Anticommuting sets for the XYZ model on an infinite chain of period three

Each site has a spin ½ with Pauli matrices X, Y, Z, and a string is a product of these. H is the sum of h over all shifts of the site numbers by multiples of 3. Enclose the ground-state energy per cell, e₀, for
  (a) h = −X₁X₂ − 4X₂X₃ − 4X₃X₄ − Y₁Y₂ − 2Y₂Y₃ − 2Y₃Y₄ + 2Z₁Z₂ + 2Z₂Z₃ + 3Z₃Z₄
  (b) h = −2X₁X₂ + 3X₂X₃ + 3X₃X₄ − Y₁Y₂ + Y₂Y₃ + Y₃Y₄ + 2Z₁Z₂ + 3Z₂Z₃ + 2Z₃Z₄

Bounds are rounded outwards (lower ones down, upper ones up). Percentages come from the rounded numbers as printed.

(a) Giving each term its own lowest eigenvalue, e₀ ≥ −21. After averaging the state over shifts, a string and its shifts have the same mean. These terms anticommute:
  X₁X₂ with Y₂Y₃, Z₂Z₃
  X₂X₃ with Y₁Y₂, Y₃Y₄, Z₁Z₂, Z₃Z₄
  X₃X₄ with Y₂Y₃, Z₂Z₃, Y₄Y₅, Z₄Z₅
  Y₁Y₂ with Z₂Z₃
  Y₂Y₃ with Z₁Z₂, Z₃Z₄
  Y₃Y₄ with Z₂Z₃, X₄X₅, Z₄Z₅
  Z₃Z₄ with X₄X₅, Y₄Y₅
A sum Σ aP of mutually anticommuting strings squares to Σ a², so it is at least −√(Σ a²). Splitting the terms into such groups,
  −Y₁Y₂ + 2Z₂Z₃ ≥ −√(1 + 4) = −√5
  −4X₂X₃ + 3Z₃Z₄ ≥ −√(16 + 9) = −5
  −2Y₂Y₃ − 4X₃X₄ ≥ −√(4 + 16) = −2√5
  −2Y₃Y₄ + 2Z₄Z₅ ≥ −√(4 + 4) = −2√2
  −X₁X₂ ≥ −1
and e₀ ≥ −6 − 2√2 − 3√5 ≥ −15.5367.

Putting a = ⟨P⟩ gives Σ⟨P⟩² ≤ 1 on any such set. These inequalities can be added with weights, even where the sets overlap. The weighted sets
  1 × {X₂X₃, Z₁Z₂}
  2 × {X₂X₃, Y₁Y₂}
  4 × {X₃X₄, Z₂Z₃}
  4 × {X₃X₄, Y₂Y₃}
  5 × {X₂X₃, Z₃Z₄}
  1 × {Z₃Z₄, X₄X₅}
  1 × {Y₃Y₄, X₄X₅}
  3 × {Y₃Y₄, Z₄Z₅}
add up to 2⟨X₁X₂⟩² + 8⟨X₂X₃⟩² + 8⟨X₃X₄⟩² + 2⟨Y₁Y₂⟩² + 4⟨Y₂Y₃⟩² + 4⟨Y₃Y₄⟩² + 4⟨Z₁Z₂⟩² + 4⟨Z₂Z₃⟩² + 6⟨Z₃Z₄⟩² ≤ 21. By Cauchy–Schwarz, with each squared coupling divided by its coefficient in that sum,
  ⟨h⟩² ≤ 21·(1/2 + 16/8 + 16/8 + 1/2 + 4/4 + 4/4 + 4/4 + 4/4 + 9/6) = 441/2,
so e₀ ≥ −21√2/2 ≥ −14.8493.

For an upper bound, start from the uniform mixture with X₁X₂ = X₂X₃ = X₃X₄ = 1, repeated every three sites. With c = cos θ and s = sin θ, U = exp(iθG/2) has U†PU = cP + i·sPG if P anticommutes with G. Apply U, with all its repeats, in turn for
  G = Z₃Y₄X₅, c₁ = 21/29, s₁ = −20/29
  G = Z₂Y₃X₄, c₂ = 15/17, s₂ = −8/17
  G = X₃Y₄Z₅, c₃ = 40/41, s₃ = −9/41
Only products of the fixed strings have nonzero means in the starting state, so ⟨X₁X₂⟩ = c₁c₂ = 315/493, ⟨X₂X₃⟩ = c₁c₃ = 840/1189, ⟨X₃X₄⟩ = c₂c₃ = 600/697, ⟨Y₁Y₂⟩ = −c₁c₂²s₃ = 42525/343621, ⟨Y₂Y₃⟩ = −c₁s₂c₃² = 268800/828733, ⟨Y₃Y₄⟩ = −s₁c₂c₃ = 12000/20213, ⟨Z₁Z₂⟩ = c₂s₃ = −135/697, ⟨Z₂Z₃⟩ = s₂c₃ = −320/697, ⟨Z₃Z₄⟩ = s₁ = −20/29. This gives ⟨h⟩ = −315/493 − 4·(840/1189) − 4·(600/697) − 42525/343621 − 2·(268800/828733) − 2·(12000/20213) + 2·(−135/697) + 2·(−320/697) + 3·(−20/29) ≤ −12.2425.

Hence −14.8493 ≤ e₀ ≤ −12.2425, a gap of 21% of the trial energy's depth below the spectrum's mean (at 0). A ring of 12 sites gives −13.042 (uncertified).

(b) Term by term, e₀ ≥ −18. Grouping the terms,
  −2X₁X₂ + Y₂Y₃ ≥ −√(4 + 1) = −√5
  3X₂X₃ + 2Z₃Z₄ ≥ −√(9 + 4) = −√13
  3Z₂Z₃ + 3X₃X₄ ≥ −√(9 + 9) = −3√2
  Y₃Y₄ + 2Z₄Z₅ ≥ −√(1 + 4) = −√5
  −Y₁Y₂ ≥ −1
and e₀ ≥ −1 − 3√2 − 2√5 − √13 ≥ −13.3204.

The weighted sets
  2 × {X₂X₃, Z₁Z₂}
  1 × {X₂X₃, Y₁Y₂}
  3 × {X₃X₄, Z₂Z₃}
  1 × {Y₂Y₃, Z₃Z₄}
  1 × {Z₃Z₄, X₄X₅}
  1 × {Y₃Y₄, X₄X₅}
add up to 2⟨X₁X₂⟩² + 3⟨X₂X₃⟩² + 3⟨X₃X₄⟩² + ⟨Y₁Y₂⟩² + ⟨Y₂Y₃⟩² + ⟨Y₃Y₄⟩² + 2⟨Z₁Z₂⟩² + 3⟨Z₂Z₃⟩² + 2⟨Z₃Z₄⟩² ≤ 9. By Cauchy–Schwarz,
  ⟨h⟩² ≤ 9·(4/2 + 9/3 + 9/3 + 1 + 1 + 1 + 4/2 + 9/3 + 4/2) = 162,
so e₀ ≥ −9√2 ≥ −12.7280.

For an upper bound, start from the uniform mixture with X₁X₂ = 1, X₂X₃ = X₃X₄ = −1, repeated every three sites. Apply U, with all its repeats, in turn for
  G = Z₂Y₃X₄, c₁ = 4/5, s₁ = 3/5
  G = X₂Y₃Z₄, c₂ = 15/17, s₂ = 8/17
  G = Z₁Y₂X₃, c₃ = 24/25, s₃ = 7/25
Then ⟨X₁X₂⟩ = c₁c₂ = 12/17, ⟨X₂X₃⟩ = −c₂c₃ = −72/85, ⟨X₃X₄⟩ = −c₁c₃ = −96/125, ⟨Y₁Y₂⟩ = c₁c₂²s₃ = 252/1445, ⟨Y₂Y₃⟩ = −s₁c₂c₃ = −216/425, ⟨Y₃Y₄⟩ = −c₁s₂c₃² = −18432/53125, ⟨Z₁Z₂⟩ = −c₂s₃ = −21/85, ⟨Z₂Z₃⟩ = −s₁ = −3/5, ⟨Z₃Z₄⟩ = −s₂c₃ = −192/425. This gives ⟨h⟩ = −2·(12/17) + 3·(−72/85) + 3·(−96/125) − 252/1445 − 216/425 − 18432/53125 + 2·(−21/85) + 3·(−3/5) + 2·(−192/425) ≤ −10.4841.

Hence −12.7280 ≤ e₀ ≤ −10.4841, a gap of 21% of the trial energy's depth below the spectrum's mean (at 0). A ring of 12 sites gives −11.097.